Choosing operators to bound the splitting between two spin states: two Si–H σ bonds and one Si–N σ bond of silylamine with its N–Si bond stretched to 2.95 Å

Silylamine (H₅NSi, SMILES N[SiH3]), with its N–Si bond stretched from 1.72 to 2.95 Å. Bond lengths in Å: Si–H5 1.46; Si–H6 1.47. We keep 6 electrons in 6 atom-centred combinations of RHF/6-31G orbitals, and freeze the other 20. They are 1 = sp(Si→H5), 2 = s(H5), 3 = sp(Si→H6), 4 = s(H6), 5 = sp(N→Si), 6 = sp(Si→N).

Let a_p and b_p remove an up and a down electron from orbital p, and E_pq = a_p†a_q + b_p†b_q. Then H = Σ h_pq E_pq + ½ Σ (pq|rs) (E_pq E_rs − δ_qr E_ps) is defined by these rounded integrals, with h_pq = h_qp and (pq|rs) = (qp|rs) = (rs|pq). Any others are set to zero. That can drop small repulsion integrals, apart from their mean field, which we add to h. With that and the rounding, this H is only a model of the active space. Energies are in millihartree.
h11 = −1840, h22 = −1782, h33 = −1839, h44 = −1777, h55 = −1579, h66 = −1759, h12 = −321, h13 = −149, h14 = −20, h15 = −2, h16 = −64, h23 = −19, h24 = −6, h26 = 20, h34 = −309, h35 = −5, h36 = −61, h45 = 5, h46 = 13, h56 = −76
(11|11) = 472, (11|22) = 388, (11|33) = 389, (11|44) = 279, (11|55) = 192, (11|66) = 360, (22|22) = 811, (22|33) = 281, (22|44) = 210, (22|55) = 156, (22|66) = 266, (33|33) = 468, (33|44) = 384, (33|55) = 190, (33|66) = 359, (44|44) = 804, (44|55) = 153, (44|66) = 265, (55|55) = 719, (55|66) = 257, (66|66) = 389
(12|12) = 12, (13|13) = 48, (14|14) = 4, (16|16) = 42, (23|23) = 4, (26|26) = 4, (34|34) = 12, (36|36) = 41, (56|56) = 7
(11|12) = 19, (11|13) = 26, (11|14) = 6, (11|16) = 16, (11|23) = −4, (11|26) = −4, (11|34) = −4, (11|36) = −9, (11|46) = 4, (11|56) = −8, (22|12) = 13, (22|13) = 25, (22|14) = 5, (22|16) = 6, (22|23) = −23, (22|25) = −5, (22|26) = −20, (22|34) = −7, (22|36) = −15, (22|56) = −7, (33|13) = 28, (33|14) = −4, (33|16) = −7, (33|23) = 5, (33|26) = 4, (33|34) = 19, (33|36) = 13, (33|56) = −8, (44|12) = −7, (44|13) = 26, (44|14) = −23, (44|16) = −15, (44|23) = 5, (44|34) = 13, (44|36) = 4, (44|46) = −18, (44|56) = −6, (55|13) = −8, (55|15) = −4, (55|16) = 20, (55|34) = −4, (55|36) = 15, (55|46) = 4, (66|13) = 5, (66|16) = 21, (66|26) = 4, (66|36) = 20, (66|46) = 4
(12|13) = 4, (12|36) = −5, (13|14) = −4, (13|16) = −6, (13|23) = −4, (13|26) = −4, (13|34) = 5, (13|36) = −5, (13|46) = −4, (15|16) = −4, (16|34) = −5, (16|36) = 10, (35|36) = −4

Let E₁ be the lowest energy of this finite-basis H for 6 electrons with total spin 0 (sector 1), and E₂ that for 6 electrons with total spin 1 (sector 2), in the same orbitals. To bound E₂ − E₁ we need both energies from both sides. ⟨H⟩ is linear in the moments γ_pq = ⟨E_pq⟩ and Γ(pq|rs) = ⟨E_pq E_rs⟩ − δ_qr γ_ps, the spin-free one- and two-electron reduced density matrices (RDMs). As H is real, we can take the state to be real, with γ_pq = γ_qp and Γ(pq|rs) = Γ(rs|pq) = Γ(qp|sr). Minimizing ⟨H⟩ over all values of the moments that meet a chosen set of necessary conditions is a semidefinite program, and gives a lower bound (the variational 2-RDM method, or bootstrap).

Our operators are the excitations E_pq, the triplet excitations M_pq = √6 b_p†a_q, the singlet pairs S_pq = b_q a_p + b_p a_q, the triplet pairs T_pq = √6 a_q a_p, the hole pairs S† and T†, and c_p = √2 a_p and c†. The square roots only clear fractions. Averaging a state over all directions of its spin leaves γ and Γ unchanged, so we always do so, for trial states too. Then γ and Γ determine the averages of our operators' products. Normal ordering gives
⟨E_pq†E_rs⟩ = δ_pr γ_qs + Γ(qp|rs)
⟨S_pq†S_rs⟩ = Γ(pr|qs) + Γ(ps|qr)
⟨T_pq†T_rs⟩ = Γ(pr|qs) − Γ(ps|qr)
For holes, add 2δ_pq w_rs + 2δ_rs w_pq − δ_ps w_rq − δ_rq w_ps to each Γ(pq|rs), where w = δ − γ.

The N-representability conditions that we impose are:
- Sum rules, two for the number of electrons and one for the total spin: in sector 1, Σ γ_pp = 6, Σ_r Γ(pq|rr) = 5γ_pq and Σ_r Γ(pr|rq) = −γ_pq, and in sector 2, Σ γ_pp = 6, Σ_r Γ(pq|rr) = 5γ_pq and Σ Γ(pq|qp) = −10.
- Box bounds: 0 ≤ γ_pp ≤ 2, 0 ≤ Γ(pp|qq) ≤ 4, and any other γ is within ±1 and Γ within ±2.
- ⟨A†A⟩ ≥ 0 for each single operator A above.
- The square O†O has ⟨O†O⟩ ≥ 0 for every real combination O of the operators in a chosen basis, so that their moment matrix ⟨A†B⟩ is positive semidefinite. It has a block for each type of operator, and the constant 1 counts as type E. Complete blocks give the P (S, T), Q (S†, T†) and G (E, M) conditions.

This H is small enough to diagonalize, so we do that first. To make a trial state for each sector, we take the main kets of its exact lowest state, and optimize and round their amplitudes. Each trial state, which we don't normalize, gives an upper bound. In its kets, pq creates the singlet pair a_p†b_q† + a_q†b_p†, pp creates a_p†b_p†, and a lone p creates a_p†.
ψ₁ = 50|12 34 56⟩ + 45|12 44 56⟩ + 45|22 34 56⟩ + 42|12 34 55⟩ + 39|22 44 56⟩ + 38|11 34 56⟩ + 38|12 33 56⟩ + 36|12 44 55⟩ + 36|22 34 55⟩ + 34|11 44 56⟩ + 33|11 34 55⟩ + 33|12 33 55⟩ + 33|22 33 56⟩ + 31|22 44 55⟩ + 29|11 44 55⟩ + 28|11 33 56⟩ + 28|22 33 55⟩ + 25|11 33 55⟩ + 17|12 34 66⟩ + 15|12 44 66⟩ + 15|22 34 66⟩ + 14|22 44 66⟩ + 12|11 34 66⟩ + 12|12 33 66⟩ + 11|11 44 66⟩ + 11|22 33 66⟩ + 9|11 33 66⟩ − 8|12 33 45⟩ − 7|22 33 45⟩ − 6|11 25 34⟩ − 6|11 25 44⟩ − 6|11 33 45⟩ + 6|12 35 44⟩ + 5|11 35 44⟩ + 5|22 35 44⟩ − 4|11 24 55⟩ − 4|11 24 56⟩ − 4|11 25 33⟩ + 4|15 22 34⟩ + 4|15 22 44⟩ − 4|24 33 55⟩ − 4|24 33 56⟩ − 3|11 23 55⟩ − 3|11 23 56⟩ − 3|12 45 66⟩ + 3|12 46 55⟩ − 3|14 33 55⟩ − 3|14 33 56⟩ + 3|15 22 33⟩ − 3|22 45 66⟩ + 3|22 46 55⟩ − 2|11 45 66⟩ + 2|11 46 55⟩ − 2|12 33 46⟩ + 2|14 22 55⟩ + 2|14 22 56⟩ + 2|23 44 55⟩ + 2|23 44 56⟩ − 2|25 34 66⟩ − 2|25 44 66⟩ − |11 26 34⟩ + |12 36 44⟩ + |14 26 35⟩ + |15 23 46⟩
Its energy is U₁ ≈ −7628.845, and its correlation energy, counted from the determinant of its most occupied natural orbitals, is 64. The orbitals hold 0.95, 1.06, 0.94, 1.06, 1.21 and 0.78 electrons.

ψ₂ = 50|12 34 5 6⟩ + 46|12 44 5 6⟩ + 45|22 34 5 6⟩ + 39|11 34 5 6⟩ + 39|22 44 5 6⟩ + 38|12 33 5 6⟩ + 34|11 44 5 6⟩ + 33|22 33 5 6⟩ + 27|11 33 5 6⟩ + 8|12 33 4 5⟩ + 7|22 33 4 5⟩ + 6|11 33 4 5⟩ + 6|11 34 2 5⟩ + 6|11 44 2 5⟩ − 6|12 44 3 5⟩ − 6|22 44 3 5⟩ − 5|11 24 5 6⟩ + 5|11 33 2 5⟩ − 5|11 44 3 5⟩ − 5|22 34 1 5⟩ − 5|22 44 1 5⟩ − 4|22 33 1 5⟩ − 4|24 33 5 6⟩ − 3|11 23 5 6⟩ + 3|12 66 4 5⟩ + 3|14 22 5 6⟩ − 3|14 26 3 5⟩ − 3|14 33 5 6⟩ + 3|22 66 4 5⟩ − 2|11 36 4 5⟩ + 2|11 66 4 5⟩ + 2|13 22 5 6⟩ + 2|16 23 4 5⟩ − 2|16 33 2 5⟩ − 2|16 44 2 5⟩ − 2|22 36 4 5⟩ + 2|23 44 5 6⟩ + 2|34 66 2 5⟩ + 2|44 66 2 5⟩ + |12 66 3 5⟩ − |34 55 2 6⟩
Its energy is U₂ ≈ −7527.189, and its correlation energy, counted from the determinant of its most occupied natural orbitals, is 27. The orbitals hold 0.95, 1.06, 0.93, 1.08, 1.00 and 0.98 electrons. We also solve each sector with complete blocks beforehand, and use those bounds and the exact energies to decide when to stop.

Each sector's gap is its U minus its lower bound, a gain is a rise of that bound, and the window on E₂ − E₁ is the sum of the two gaps. We use one basis for both sectors. We start with the operators that come nearest to annihilating ψ₁:
Block M: M56
Block S: S66
Block S†: S55†
Block T: T12, T34, T56
Block T†: T12†, T34†, T56†
The bounds are then −11083 and −11165.

At each step we look for single operators or groups of up to three that would rule out either sector's minimizer, and shortlist them by cheap estimates that use the trial states. We try each candidate by solving both sectors again, and keep the one that narrows the window most per operator. Those that we show or work through are picked afterwards: the winner, the best for each sector alone, and a sample that favours the better ones. We give each with the lowest eigenvalue that its block would have at each sector's minimizer. It can gain only where that is negative. Choices are made before rounding, and ties or very near ties are broken arbitrarily. Gains, losses and computed bounds follow from the rounded gaps, so a very small gain or loss shows as zero. Moments, matrix entries, weights and other diagnostics are each rounded from unrounded values, so they can disagree in the last digits, or show as zero when small. Numbers are computed in floating point unless they are called proved. Proved bounds are rounded outwards, and their differences come from the printed numbers. By the minimizer we mean the optimal moments, taken near their analytic centre if they aren't unique.

The dual solution is a certificate: it writes ⟨H⟩ as the bound plus nonnegative terms, such as weighted squares. A term's slack is its value in ψ, so the slacks add up to the gap and show where the bound, or ψ, falls short. In a tight certificate, an operator's square can therefore have a large weight only if the operator nearly annihilates ψ. A certificate's split into squares isn't unique, so squares that we quote in different places can come from different splits.

Step 1. The gaps are 3454 and 3638. We try 23 candidates, and show 7.
Sector 2. Terms with most slack, taking at most one from each block: 152(1 − γ56) has 152; 68(2 − Γ(13|55)) has 131.
Sector 2. The off-diagonal moments that lower the minimizer's energy most, relative to ψ₂, are γ13 = 1 (0.07 in ψ₂; coefficient −298 in ⟨H⟩, counting every term with this moment), γ56 = 1 (0.00 in ψ₂; coefficient −152 in ⟨H⟩) and Γ(13|33) = −2 (0.04 in ψ₂; coefficient 56 in ⟨H⟩).
The minimizer in sector 1 has Γ(16|55) = −2 (0.05 in ψ₁; coefficient 40 in ⟨H⟩) and Γ(15|51) = 1 (−0.56 in ψ₁; coefficient 0 in ⟨H⟩). For A = T15† and B = T56†,
⟨A†A⟩ = 6 − 3γ11 − 3γ55 + Γ(11|55) − Γ(15|51) = 0
⟨A†B⟩ = 3γ16 + Γ(15|56) − Γ(16|55) = 2.67, ⟨B†B⟩ = 6 − 3γ55 − 3γ66 + Γ(55|66) − Γ(56|65) = 0
So O = A − B has ⟨O†O⟩ = −5.3, against 1.1 in ψ₁.
add | eigenvalue in sector 1 | in sector 2 | gain in sector 1 | in sector 2
S11, S33 | −8.0 | −8.0 | 259 | 262
S14, S44 | −3.3 | −3.7 | 105 | 106
S33 | −4.0 | −4.0 | 81 | 82
S36 | −3.9 | −4.0 | 31 | 31
S56† | −5.0 | −5.0 | 24 | 24
T13 | −4.6 | −5.3 | 70 | 71
T15† | −2.7 | −1.1 | 0 | 0
We keep S11 and S33. The new certificate in sector 2 has S11 in the square of S11 + 0.71 S33 + 0.62 S66, with weight 17, and its cross terms with S11 supply all of the coefficient 48 of Γ(13|13) in ⟨H⟩.

Step 2. The gaps are 3195 and 3376. We try 22 candidates, and show 6.
Sector 1. Terms with most slack: 68(2 − Γ(13|55)) has 131; 56(2 − Γ(16|44)) has 108.
Sector 1. Off the diagonal, the energy is lowered most by γ13 = 1 (0.06 in ψ₁; coefficient −298 in ⟨H⟩) and Γ(13|33) = −2 (0.03 in ψ₁; coefficient 56 in ⟨H⟩).
Sector 2. Slack in each block or other part of the certificate, leaving out any that rounds to zero: box bounds 2887, single operators 444, S 23, T 10, T† 12.
The minimizer in sector 2 has Γ(12|31) = −2 (0.07 in ψ₂; coefficient 8 in ⟨H⟩), Γ(11|23) = 2 (−0.05 in ψ₂; coefficient −8 in ⟨H⟩), Γ(11|22) = 0, Γ(11|33) = 0.33, Γ(12|21) = 0 and Γ(13|31) = −0.33. For O = T12 − 0.9 T13,
⟨O†O⟩ = [Γ(11|22) − Γ(12|21)] + 0.81[Γ(11|33) − Γ(13|31)] − 1.8[Γ(11|23) − Γ(12|31)] = 0.00 + 0.53 − 7.20 = −6.67, against 1.3 in ψ₂.
add | eigenvalue 1 | eigenvalue 2 | gain 1 | gain 2
M14, M44 | −4.7 | −4.5 | 81 | 66
S13 | −5.6 | −5.7 | 45 | 48
S44 | −5.5 | −5.7 | 32 | 32
S33†, S34†, S44† | −9.2 | −9.4 | 196 | 198
S56†, S66† | −9.1 | −9.3 | 99 | 76
T13 | −4.7 | −5.3 | 70 | 71
We keep T13, which takes a triplet pair from sp(Si→H5) and sp(Si→H6).

Step 3. The gaps are 3125 and 3305. We try 22 candidates, and show 6.
The minimizer in sector 1 has Γ(13|55) = 2 (0.08 in ψ₁; coefficient −16 in ⟨H⟩), γ11 = 1, γ55 = 1, Γ(13|31) = −1 and Γ(55|55) = 0. For O = E31 − 0.8 E55,
⟨O†O⟩ = [γ11 + Γ(13|31)] + 0.64[γ55 + Γ(55|55)] − 1.6Γ(13|55) = 0.00 + 0.64 − 3.20 = −2.56, against 1.5 in ψ₁.
add | eigenvalue 1 | eigenvalue 2 | gain 1 | gain 2
E13, E55 | −1.6 | −1.2 | 66 | 72
E31, E55 | −1.6 | −1.2 | 66 | 72
S16 | −6.5 | −6.9 | 61 | 66
S34 | −5.1 | −5.7 | 64 | 66
S44 | −5.5 | −5.7 | 32 | 32
S56† | −5.0 | −5.0 | 24 | 24
We keep S34, which takes a singlet pair from sp(Si→H6) and s(H6).

Step 4. The gaps are 3061 and 3239. We try 22 candidates, and show 7.
The minimizer in sector 2 has γ23 = 0.80 (−0.01 in ψ₂; coefficient −38 in ⟨H⟩) and Γ(12|31) = 1.95 (0.07 in ψ₂; coefficient 8 in ⟨H⟩). For A = T12† and B = T13†,
⟨A†A⟩ = 6 − 3γ11 − 3γ22 + Γ(11|22) − Γ(12|21) = 0.00
⟨A†B⟩ = −3γ23 + Γ(11|23) − Γ(12|31) = −2.35, ⟨B†B⟩ = 6 − 3γ11 − 3γ33 + Γ(11|33) − Γ(13|31) = 0.66
So O = A + 0.9B has ⟨O†O⟩ = −3.7, against 1.2 in ψ₂.
add | eigenvalue 1 | eigenvalue 2 | gain 1 | gain 2
S12 | −5.2 | −5.7 | 65 | 66
S22 | −6.9 | −6.9 | 40 | 40
S26 | −3.0 | −3.5 | 25 | 31
S44 | −6.9 | −6.9 | 84 | 84
S56† | −5.0 | −5.0 | 24 | 24
T13† | −2.2 | −3.0 | 34 | 37
T24† | −4.0 | −5.7 | 35 | 35
We keep S44, which takes a singlet pair from s(H6).

Step 5. The gaps are 2977 and 3155. We try 21 candidates, and show 10.
The minimizer in sector 1 has Γ(13|43) = −2 (0.04 in ψ₁; coefficient 10 in ⟨H⟩), Γ(11|14) = −2 (0.02 in ψ₁; coefficient 12 in ⟨H⟩), Γ(11|11) = 0.33, Γ(11|44) = 1.58, Γ(13|13) = −0.20, Γ(14|41) = −0.15 and Γ(33|33) = 0.31. For O = S14 + 0.8 S11 + 0.8 S33,
⟨O†O⟩ = [Γ(11|44) + Γ(14|41)] + 1.28Γ(11|11) + 1.28Γ(33|33) + 3.2Γ(11|14) + 3.2Γ(13|43) + 2.56Γ(13|13) = 1.43 + 0.42 + 0.40 − 6.40 − 6.40 − 0.51 = −11.06, against 1.6 in ψ₁.
add | eigenvalue 1 | eigenvalue 2 | gain 1 | gain 2
S12 | −5.2 | −5.7 | 65 | 66
S14 | −6.2 | −6.6 | 129 | 133
S23 | −4.6 | −5.4 | 23 | 28
S46 | −5.2 | −5.1 | 82 | 86
S56 | −6.1 | −6.4 | 43 | 44
S34†, S44† | −2.0 | −2.0 | 183 | 188
S56† | −5.0 | −5.0 | 24 | 24
S56†, S66† | −9.1 | −9.3 | 99 | 76
T13† | −2.2 | −3.0 | 34 | 37
T24† | −4.0 | −5.7 | 35 | 35
We keep S14, which takes a singlet pair from sp(Si→H5) and s(H6). The new certificate in sector 2 has S14 in the square of S44 − 0.19 S33 − 0.16 S14 − 0.07 S11, with weight 84, and its cross terms with S14 supply all of the coefficient 10 of Γ(13|43) in ⟨H⟩.

Step 6. The gaps are 2848 and 3022. We try 20 candidates, and show 6.
The minimizer in sector 2 has Γ(16|36) = −2 (0.00 in ψ₂; coefficient 20 in ⟨H⟩), Γ(11|33) = 0.98, Γ(13|31) = −0.98 and Γ(66|66) = 0.01. For O = S13 + S66,
⟨O†O⟩ = [Γ(11|33) + Γ(13|31)] + 2Γ(66|66) + 4Γ(16|36) = 0.00 + 0.02 − 8.00 = −7.98, against 0.45 in ψ₂.
add | eigenvalue 1 | eigenvalue 2 | gain 1 | gain 2
E31, E55 | −1.6 | −1.6 | 69 | 73
S13 | −7.8 | −7.8 | 88 | 90
S26 | −3.1 | −3.5 | 22 | 30
S56 | −6.1 | −6.4 | 43 | 44
S34†, S44† | −2.0 | −2.0 | 160 | 164
T24† | −4.0 | −4.9 | 34 | 34
We keep S13, which takes a singlet pair from sp(Si→H5) and sp(Si→H6).

Step 7. The gaps are 2760 and 2932. We try 21 candidates, and show 5.
Sector 1. Slack by part: box bounds 2207, single operators 331, S 209, S† 8, T 5.
The minimizer in sector 2 has Γ(11|12) = −2 (0.45 in ψ₂; coefficient 38 in ⟨H⟩), Γ(11|11) = 0.00, Γ(11|22) = 0.01 and Γ(12|21) = −0.01. For O = S11 + S12,
⟨O†O⟩ = 2Γ(11|11) + [Γ(11|22) + Γ(12|21)] + 4Γ(11|12) = 0.00 + 0.00 − 8.00 = −8.00, against 3.7 in ψ₂.
add | eigenvalue 1 | eigenvalue 2 | gain 1 | gain 2
S12 | −6.8 | −6.9 | 80 | 81
S36 | −8.1 | −8.7 | 120 | 130
S34†, S44† | −2.0 | −2.0 | 163 | 166
S66† | −3.7 | −4.0 | 14 | 14
T24† | −3.8 | −4.2 | 25 | 24
We keep S36, which takes a singlet pair from sp(Si→H6) and sp(Si→N).

Step 8. The gaps are 2640 and 2802. We try 22 candidates, and show 9.
The minimizer in sector 1 has Γ(13|23) = 2 (0.00 in ψ₁; coefficient −8 in ⟨H⟩), Γ(11|22) = 0.00, Γ(12|21) = 0.00 and Γ(33|33) = 0.03. For O = S12 − S33,
⟨O†O⟩ = [Γ(11|22) + Γ(12|21)] + 2Γ(33|33) − 4Γ(13|23) = 0.00 + 0.06 − 8.00 = −7.94, against 1.9 in ψ₁.
add | eigenvalue 1 | eigenvalue 2 | gain 1 | gain 2
E31, E55 | −1.2 | −1.5 | 58 | 73
S12 | −7.2 | −7.2 | 81 | 80
S16 | −8.4 | −8.4 | 114 | 113
S34†, S44† | −2.0 | −2.0 | 165 | 165
S56† | −5.0 | −5.0 | 24 | 24
S56†, S66† | −9.1 | −9.3 | 98 | 76
T15 | −3.4 | −1.1 | 18 | 0
T15† | −3.2 | −1.1 | 45 | 0
T24† | −3.7 | −4.2 | 27 | 23
We keep S16, which takes a singlet pair from sp(Si→H5) and sp(Si→N).

Step 9. The gaps are 2526 and 2689. We try 22 candidates, and show 6.
The minimizer in sector 1 has Γ(13|23) = 2 (0.00 in ψ₁; coefficient −8 in ⟨H⟩), Γ(11|22) = 0.00, Γ(12|21) = 0.00 and Γ(33|33) = 0.03. For O = S12 − S33,
⟨O†O⟩ = [Γ(11|22) + Γ(12|21)] + 2Γ(33|33) − 4Γ(13|23) = 0.00 + 0.06 − 8.00 = −7.94, against 1.9 in ψ₁.
add | eigenvalue 1 | eigenvalue 2 | gain 1 | gain 2
S12 | −7.4 | −7.3 | 80 | 81
S15 | −3.4 | −3.8 | 29 | 32
S23 | −7.4 | −8.3 | 87 | 93
S22†, S26† | −5.5 | −5.3 | 110 | 111
S56† | −5.0 | −5.0 | 24 | 24
T16 | −4.9 | −4.7 | 45 | 48
We keep S23, which takes a singlet pair from s(H5) and sp(Si→H6). The operator S23 − 1.1 S13 takes an electron from the antibonding combination of s(H5) and sp(Si→H5), φ2 − 1.1φ1 (where φ_p is orbital p), which holds only 0.03 electrons. So its square averages to only 0.035 in ψ₂, against 0.50 for S23 alone. The new certificate in sector 2 has S23 in the square of S36 − 0.86 S13 − 0.86 S16 + 0.29 S23 + …, with weight 16, and its cross terms with S23 supply all of the coefficient −8 of Γ(13|32) in ⟨H⟩.

Step 10. The gaps are 2439 and 2596. We try 23 candidates, and show 8.
Sector 2. Terms with most slack: the square of S44 + 0.36 S33 + 0.34 S34 − 0.1 S14 + … with weight 65 has 175; 152(1 − γ56) has 152; 68(2 − Γ(13|55)) has 131.
The minimizer in sector 1 has Γ(36|55) = −2 (0.09 in ψ₁; coefficient 30 in ⟨H⟩) and γ36 = 0.73 (0.08 in ψ₁; coefficient −122 in ⟨H⟩). For A = T56† and B = T35†,
⟨A†A⟩ = 6 − 3γ55 − 3γ66 + Γ(55|66) − Γ(56|65) = 0.01
⟨A†B⟩ = 3γ36 + Γ(35|56) − Γ(36|55) = 4.65, ⟨B†B⟩ = 6 − 3γ33 − 3γ55 + Γ(33|55) − Γ(35|53) = 2.34
So O = A − 0.8B has ⟨O†O⟩ = −5.9, against 0.57 in ψ₁.
add | eigenvalue 1 | eigenvalue 2 | gain 1 | gain 2
S22 | −7.7 | −8.0 | 134 | 139
S26 | −4.9 | −5.1 | 25 | 30
S56 | −6.3 | −6.5 | 43 | 44
S34†, S44† | −2.0 | −2.0 | 165 | 165
S56† | −5.0 | −5.0 | 24 | 24
S56†, S66† | −9.1 | −9.3 | 98 | 76
T24† | −3.7 | −4.7 | 33 | 31
T35† | −3.8 | −3.6 | 28 | 35
We keep S22, which takes a singlet pair from s(H5). The new certificate in sector 2 has S22 in the square of S22 − 0.14 S23 + 0.03 S11 + …, with weight 97, and its cross terms with S22 supply all of the coefficient 12 of Γ(12|12) in ⟨H⟩.

Step 11. The gaps are 2305 and 2457. We try 24 candidates, and show 9.
Sector 1. Terms with most slack: the square of S44 + 0.5 S34 + 0.31 S33 + 0.14 S22 + … with weight 56 has 176; 68(2 − Γ(13|55)) has 131; 56(2 − Γ(16|44)) has 108.
Sector 1. Off the diagonal, the energy is lowered most by γ13 = 1 (0.06 in ψ₁; coefficient −298 in ⟨H⟩), Γ(11|12) = −2 (0.45 in ψ₁; coefficient 38 in ⟨H⟩), γ16 = 0.74 (0.05 in ψ₁; coefficient −128 in ⟨H⟩) and γ36 = 0.76 (0.08 in ψ₁; coefficient −122 in ⟨H⟩).
The minimizer in sector 2 has Γ(34|44) = 0.00 (0.53 in ψ₂; coefficient 26 in ⟨H⟩), Γ(44|44) = 0.02 (0.48 in ψ₂), γ33 = 0.99, γ34 = 1, γ44 = 1.01, Γ(33|44) = 0.02 and Γ(34|43) = −0.02. For O = S34† + S44†,
⟨O†O⟩ = [2 − γ33 − γ44 + Γ(33|44) + Γ(34|43)] + [4 − 4γ44 + 2Γ(44|44)] + 2[2Γ(34|44) − 2γ34] = 0.00 + 0.00 − 4.00 = −4.00, against 0.08 in ψ₂.
add | eigenvalue 1 | eigenvalue 2 | gain 1 | gain 2
M53 | −4.6 | −5.1 | 26 | 32
S12 | −7.4 | −7.9 | 109 | 109
S25 | −3.5 | −4.1 | 19 | 20
S35 | −3.7 | −4.0 | 26 | 30
S34†, S44† | −2.0 | −2.0 | 169 | 165
S56† | −5.0 | −5.0 | 24 | 24
T14† | −4.5 | −5.4 | 6 | 5
T15† | −4.3 | −3.2 | 38 | 38
T35† | −3.6 | −3.6 | 29 | 34
We keep S12, which takes a singlet pair from sp(Si→H5) and s(H5). The new certificate in sector 1 has S12 in the square of S12 + 0.14 S11 + 0.08 S22 − 0.07 S36 + …, with weight 55, and its cross terms with S12 supply 30 of the coefficient 38 of Γ(11|12) in ⟨H⟩.

Step 12. The gaps are 2196 and 2348. We try 22 candidates, and show 10.
The minimizer in sector 1 has Γ(22|26) = 2 (−0.01 in ψ₁; coefficient −40 in ⟨H⟩), Γ(22|22) = 0.02, Γ(22|66) = 1.64 and Γ(26|62) = −1.00. For O = S22 − 0.9 S26,
⟨O†O⟩ = 2Γ(22|22) + 0.81[Γ(22|66) + Γ(26|62)] − 3.6Γ(22|26) = 0.04 + 0.52 − 7.20 = −6.64, against 1.3 in ψ₁.
add | eigenvalue 1 | eigenvalue 2 | gain 1 | gain 2
E13, E55 | −1.3 | −1.5 | 58 | 71
S26 | −6.2 | −6.7 | 83 | 91
S46 | −5.7 | −5.9 | 78 | 81
S34†, S44† | −2.0 | −2.0 | 169 | 165
S56†, S66† | −9.1 | −9.3 | 98 | 76
T23 | −4.8 | −3.6 | 10 | 4
T14† | −4.5 | −5.3 | 5 | 5
T15† | −4.3 | −3.2 | 38 | 38
T35† | −3.7 | −3.6 | 29 | 34
T36† | −4.3 | −4.2 | 15 | 15
We keep S26, which takes a singlet pair from s(H5) and sp(Si→N).

Step 13. The gaps are 2113 and 2257. We try 23 candidates, and show 9.
Sector 2. Slack by part: box bounds 1604, single operators 199, S 429, T 25.
The minimizer in sector 1 has Γ(44|46) = 2 (−0.01 in ψ₁; coefficient −36 in ⟨H⟩), Γ(44|44) = 0.01, Γ(44|66) = 0.03 and Γ(46|64) = 0.01. For O = S44 − S46,
⟨O†O⟩ = 2Γ(44|44) + [Γ(44|66) + Γ(46|64)] − 4Γ(44|46) = 0.02 + 0.04 − 8.00 = −7.94, against 1.4 in ψ₁.
add | eigenvalue 1 | eigenvalue 2 | gain 1 | gain 2
M53 | −4.2 | −5.1 | 27 | 32
S15 | −3.3 | −3.9 | 24 | 30
S24 | −3.8 | −4.3 | 0 | 0
S25 | −4.0 | −4.3 | 19 | 20
S46 | −7.1 | −6.0 | 136 | 82
S12†, S22† | −2.0 | −2.0 | 162 | 157
S34†, S44† | −2.0 | −2.0 | 166 | 167
S44†, S46† | −6.0 | −5.1 | 102 | 100
T14† | −4.9 | −4.4 | 5 | 5
We keep S46, which takes a singlet pair from s(H6) and sp(Si→N).

Step 14. The gaps are 1977 and 2175. We try 25 candidates, and show 6.
Sector 1. Slack by part: box bounds 1265, single operators 218, S 482, S† 6, T 6.
Sector 2. Off the diagonal, the energy is lowered most by γ13 = 1 (0.07 in ψ₂; coefficient −298 in ⟨H⟩), γ56 = 1 (0.00 in ψ₂; coefficient −152 in ⟨H⟩) and γ16 = 0.79 (0.07 in ψ₂; coefficient −128 in ⟨H⟩).
The minimizer in sector 2 has Γ(34|44) = 0 (0.53 in ψ₂; coefficient 26 in ⟨H⟩), Γ(44|44) = 0.05 (0.48 in ψ₂), γ33 = 0.98, γ34 = 1, γ44 = 1.02, Γ(33|44) = 0.01 and Γ(34|43) = −0.01. For O = S34† + S44†,
⟨O†O⟩ = [2 − γ33 − γ44 + Γ(33|44) + Γ(34|43)] + [4 − 4γ44 + 2Γ(44|44)] + 2[2Γ(34|44) − 2γ34] = 0.00 + 0.02 − 4.00 = −3.98, against 0.08 in ψ₂.
add | eigenvalue 1 | eigenvalue 2 | gain 1 | gain 2
E13, E55 | −1.5 | −1.5 | 61 | 71
E31, E55 | −1.5 | −1.5 | 60 | 71
S25 | −3.8 | −4.4 | 19 | 20
S12†, S22† | −1.9 | −2.0 | 169 | 161
S34†, S44† | −1.9 | −2.0 | 162 | 153
T15† | −5.3 | −3.2 | 71 | 38
We keep S12† and S22†. The operator S12† + 1.1 S22† puts an electron into the bonding combination of sp(Si→H5) and s(H5), φ1 + 1.1φ2, which already holds 1.97 electrons. So its square averages to only 0.036 in ψ₁, against 1.2 for S12† alone. The new certificate in sector 1 has S12† in the square of S22† + 0.74 S12†, with weight 81, and its cross terms with S12† supply −239 of the coefficient −642 of γ12 in ⟨H⟩.

Step 15. The gaps are 1808 and 2014. We try 24 candidates, and show 8.
The minimizer in sector 1 has Γ(36|55) = −2 (0.09 in ψ₁; coefficient 30 in ⟨H⟩) and Γ(35|56) = 2 (0.02 in ψ₁; coefficient 0 in ⟨H⟩). For A = T35† and B = T56†,
⟨A†A⟩ = 6 − 3γ33 − 3γ55 + Γ(33|55) − Γ(35|53) = 0.20
⟨A†B⟩ = 3γ36 + Γ(35|56) − Γ(36|55) = 4.81, ⟨B†B⟩ = 6 − 3γ55 − 3γ66 + Γ(55|66) − Γ(56|65) = 0.01
So O = A − B has ⟨O†O⟩ = −9.4, against 1.0 in ψ₁.
add | eigenvalue 1 | eigenvalue 2 | gain 1 | gain 2
S11† | −2.0 | −2.0 | 46 | 45
S26† | −2.1 | −2.2 | 52 | 34
T15 | −3.1 | −1.1 | 46 | 0
T16 | −5.3 | −4.8 | 42 | 49
T46 | −3.6 | −4.1 | 17 | 42
T14† | −5.3 | −5.1 | 6 | 5
T15† | −4.6 | −3.2 | 77 | 38
T35† | −4.9 | −3.6 | 51 | 35
We keep T15†, which puts a triplet pair into sp(Si→H5) and sp(N→Si).

Step 16. The gaps are 1731 and 1976. We try 24 candidates, and show 7.
The minimizer in sector 2 has Γ(11|12) = −0.23 (0.45 in ψ₂; coefficient 38 in ⟨H⟩), γ11 = 1, γ12 = 1, γ22 = 1.00, Γ(11|11) = 0.08, Γ(11|22) = 0.68 and Γ(12|21) = 0.66. For O = S11† + 0.8 S12†,
⟨O†O⟩ = [4 − 4γ11 + 2Γ(11|11)] + 0.64[2 − γ11 − γ22 + Γ(11|22) + Γ(12|21)] + 1.6[2Γ(11|12) − 2γ12] = 0.16 + 0.86 − 3.94 = −2.92, against 0.01 in ψ₂.
add | eigenvalue 1 | eigenvalue 2 | gain 1 | gain 2
E13, E55 | −1.1 | −1.5 | 62 | 73
E31, E55 | −1.1 | −1.5 | 62 | 72
S11† | −2.0 | −2.1 | 47 | 47
T16 | −5.5 | −5.0 | 41 | 50
T46 | −3.4 | −4.1 | 16 | 42
T16† | −6.3 | −6.3 | 39 | 36
T35† | −5.2 | −3.7 | 59 | 27
We keep S11†, which puts a singlet pair into sp(Si→H5). The operator S11† + 1.1 S12† puts an electron into the bonding combination of sp(Si→H5) and s(H5), φ1 + 1.1φ2, which already holds 1.97 electrons. So its square averages to only 0.067 in ψ₁, against 0.92 for S11† alone. The new certificate in sector 1 has S11† in the square of S22† + 0.97 S12† + 0.32 S11†, with weight 62.

Step 17. The gaps are 1684 and 1929. We try 24 candidates, and show 6.
The minimizer in sector 1 has Γ(55|56) = −1.5 (0.59 in ψ₁; coefficient 0 in ⟨H⟩) and Γ(56|56) = −2 (0.19 in ψ₁; coefficient 7 in ⟨H⟩). For A = S56†, B = S55† and C = S66†,
⟨A†A⟩ = 2 − γ55 − γ66 + Γ(55|66) + Γ(56|65) = 0.01
⟨A†B⟩ = −2γ56 + 2Γ(55|56) = −5, ⟨B†B⟩ = 4 − 4γ55 + 2Γ(55|55) = 0
⟨A†C⟩ = −2γ56 + 2Γ(56|66) = −5, ⟨B†C⟩ = 2Γ(56|56) = −4, ⟨C†C⟩ = 4 − 4γ66 + 2Γ(66|66) = 0.77
So O = A + 0.9B + 0.9C has ⟨O†O⟩ = −24, against less than 0.1 in ψ₁.
add | eigenvalue 1 | eigenvalue 2 | gain 1 | gain 2
E13, E55 | −1.0 | −1.4 | 65 | 72
S26† | −2.4 | −2.5 | 54 | 44
S56†, S66† | −10 | −10 | 126 | 102
T16 | −5.9 | −5.4 | 46 | 58
T46 | −3.7 | −4.1 | 18 | 42
T14† | −5.0 | −5.3 | 6 | 6
We keep S56† and S66†. The operator S56† + 0.8 S66† puts an electron into the bonding combination of sp(N→Si) and sp(Si→N), φ5 + 0.8φ6, which already holds 1.84 electrons. So its square averages to only 0.20 in ψ₁, against 1.4 for S56† alone. The new certificate in sector 1 has S56† in the square of S56† + 0.33 S55† + 0.33 S66† − 0.12 S11†, with weight 16, and its cross terms with S56† supply all of the coefficient −8 of Γ(15|16) in ⟨H⟩.

Step 18. The gaps are 1558 and 1827. We try 26 candidates, and show 6.
The minimizer in sector 2 has Γ(13|64) = 2 (0.00 in ψ₂; coefficient −8 in ⟨H⟩) and Γ(14|63) = −2.00 (0.00 in ψ₂; coefficient 0 in ⟨H⟩). For A = T34, B = T16 and C = T46,
⟨A†A⟩ = Γ(33|44) − Γ(34|43) = 0.06
⟨A†B⟩ = Γ(13|64) − Γ(14|63) = 4.00, ⟨B†B⟩ = Γ(11|66) − Γ(16|61) = 1.81
⟨A†C⟩ = Γ(34|46) − Γ(36|44) = −4, ⟨B†C⟩ = Γ(14|66) − Γ(16|64) = 4.00, ⟨C†C⟩ = Γ(44|66) − Γ(46|64) = 2.96
So O = A − 0.9B + 0.8C has ⟨O†O⟩ = −16, against 1.8 in ψ₂.
add | eigenvalue 1 | eigenvalue 2 | gain 1 | gain 2
S15 | −2.2 | −3.9 | 2 | 13
S25 | −4.0 | −3.7 | 21 | 18
S13† | −1.7 | −1.9 | 49 | 50
S36† | −0.83 | −1.6 | 2 | 40
T16, T46 | −8.2 | −8.9 | 85 | 118
T35† | −4.5 | −3.7 | 57 | 26
We keep T16 and T46. To see why T34 and T46 go together, note that T34|12 33 4 5⟩ = −T46|12 34 5 6⟩. These kets have amplitudes 8 and 50 in ψ₂, so they cancel in T34 + 0.16 T46. Its square averages to 0.0094 in ψ₂, against 0.044 for T34 alone. The new certificate in sector 2 has T46 in the square of T34 + 0.61 T13 − 0.49 T16 + 0.28 T46, with weight 15, and its cross terms with T46 supply −5.0 of the coefficient −10 of Γ(16|34) in ⟨H⟩.

Step 19. The gaps are 1473 and 1709. We try 24 candidates, and show 6.
Sector 2. Terms with most slack: 194(1 − γ56) has 194; the square of S44 + 0.67 S34 + 0.41 S33 − 0.15 S46 + … with weight 44 has 184.
The minimizer in sector 2 has Γ(14|61) = 2 (0.03 in ψ₂; coefficient 0 in ⟨H⟩), Γ(11|46) = −1.96 (−0.05 in ψ₂; coefficient 8 in ⟨H⟩), Γ(11|44) = 0.04 (1.02 in ψ₂), Γ(11|66) = 0.93, Γ(14|41) = 0.04 and Γ(16|61) = −0.91. For O = T14 + 0.8 T16,
⟨O†O⟩ = [Γ(11|44) − Γ(14|41)] + 0.64[Γ(11|66) − Γ(16|61)] + 1.6[Γ(11|46) − Γ(14|61)] = 0.00 + 1.18 − 6.34 = −5.16, against 2.3 in ψ₂.
add | eigenvalue 1 | eigenvalue 2 | gain 1 | gain 2
M32, M62 | −2.0 | −3.6 | 38 | 30
M45, M46 | −9.0 | −6.2 | 18 | 4
S15 | −2.3 | −4.0 | 3 | 13
S13† | −1.7 | −1.8 | 50 | 53
T14 | −4.9 | −5.4 | 38 | 55
T36 | −4.5 | −6.1 | 78 | 122
We keep T36, which takes a triplet pair from sp(Si→H6) and sp(Si→N). The new certificate in sector 2 has T36 in the square of T16 − 0.88 T36 − 0.28 T13 + 0.13 T12, with weight 18, and its cross terms with T36 supply −8.7 of the coefficient −14 of Γ(16|33) in ⟨H⟩.

Step 20. The gaps are 1395 and 1587. We try 23 candidates, and show 9.
Sector 1. Slack by part: box bounds 854, single operators 142, S 310, S† 36, T 52, T† 1.
The minimizer in sector 1 has Γ(35|36) = 2 (0.00 in ψ₁; coefficient −8 in ⟨H⟩), γ33 = 0.99, γ55 = 1, γ66 = 0.99, Γ(33|33) = 0.13, Γ(55|66) = 0.04 and Γ(56|65) = −0.02. For O = S33† − S56†,
⟨O†O⟩ = [4 − 4γ33 + 2Γ(33|33)] + [2 − γ55 − γ66 + Γ(55|66) + Γ(56|65)] − 4Γ(35|36) = 0.30 + 0.03 − 8.00 = −7.67, against 2.3 in ψ₁.
add | eigenvalue 1 | eigenvalue 2 | gain 1 | gain 2
E13, E55 | −1.0 | −1.3 | 65 | 70
E22, E36 | −1.4 | −1.4 | 72 | 84
E55, E56 | −1.0 | −1.1 | 82 | 101
M51 | −3.4 | −5.7 | 25 | 46
S56 | −4.5 | −4.7 | 51 | 58
S13† | −1.5 | −1.7 | 46 | 44
S26† | −3.2 | −3.2 | 65 | 49
S33† | −3.9 | −4.0 | 22 | 19
T14 | −4.5 | −4.5 | 51 | 54
We keep S26†, which puts a singlet pair into s(H5) and sp(Si→N). The new certificate in sector 1 has S26† in the square of S22† + 0.89 S12† + 0.31 S11† − 0.15 S26† + 0.06 S66†, with weight 63, and its cross terms with S26† supply all of the coefficient 40 of γ26 in ⟨H⟩.

With 24 operators added, the gaps are 1330 and 1538. We stop here to keep the program small. Complete blocks would leave 7.81 and 10.95. This is what each of the earlier choices is now worth:
operators | loss in sector 1 if removed | in sector 2
S11, S33 | 452 | 470
T13 | 154 | 204
S34 | 163 | 164
S44 | 256 | 258
S14 | 226 | 191
S13 | 325 | 283
S36 | 217 | 197
S16 | 238 | 276
S23 | 150 | 144
S22 | 232 | 211
S12 | 244 | 223
S26 | 14 | 12
S46 | 185 | 144
S12†, S22† | 285 | 261
T15† | 59 | 18
S11† | 75 | 76
S56†, S66† | 128 | 101
T16, T46 | 151 | 219
T36 | 85 | 120

The sum-of-squares certificate for the conditions that we chose, rounded to rational numbers and verified in exact arithmetic, proves E₁ ≥ −8959. These are some of its main squares:
weight | operator | slack
86 | S22 − 0.53 S12 − 0.15 S23 + … | 12
72 | S22† + 0.73 S12† − 0.13 S26† + 0.07 S11† + … | 1
27 | S11† + 0.67 S12† + 0.16 S66† − 0.08 S26† + … | 3
22 | S56† + 0.25 S66† + 0.06 S12† + … | 20
The operator S22 − 1.1 S12 takes an electron from the antibonding combination of s(H5) and sp(Si→H5), φ2 − 1.1φ1, which holds only 0.03 electrons. So its square averages to only 0.064 in ψ₁, against 0.92 for S22 alone.

The sum-of-squares certificate for the conditions that we chose, rounded to rational numbers and verified in exact arithmetic, proves E₂ ≥ −9065. These are some of its main squares:
weight | operator | slack
80 | S22 − 0.45 S12 − 0.17 S23 + … | 19
68 | S22† + 0.62 S12† − 0.17 S26† + 0.05 S11† + … | 3
54 | S13 − 0.25 S16 − 0.18 S36 + 0.09 S66 + … | 21
23 | S11† + 0.68 S12† + 0.31 S66† + 0.16 S26† | 2
Note that S22|22 34 5 6⟩ = S12|12 34 5 6⟩. These kets have amplitudes 45 and 50 in ψ₂, so they cancel in S22 − 0.9 S12. Its square averages to 0.0071 in ψ₂, against 0.92 for S22 alone.

With the trial states, we have proved −8959 ≤ E₁ ≤ −7628 and −9065 ≤ E₂ ≤ −7527, and so −1437 ≤ E₂ − E₁ ≤ 1432. That doesn't decide which is lower. This holds for this rounded H, and is not a bound for the real molecule. Our earlier diagonalization gave E₂ − E₁ ≈ 104.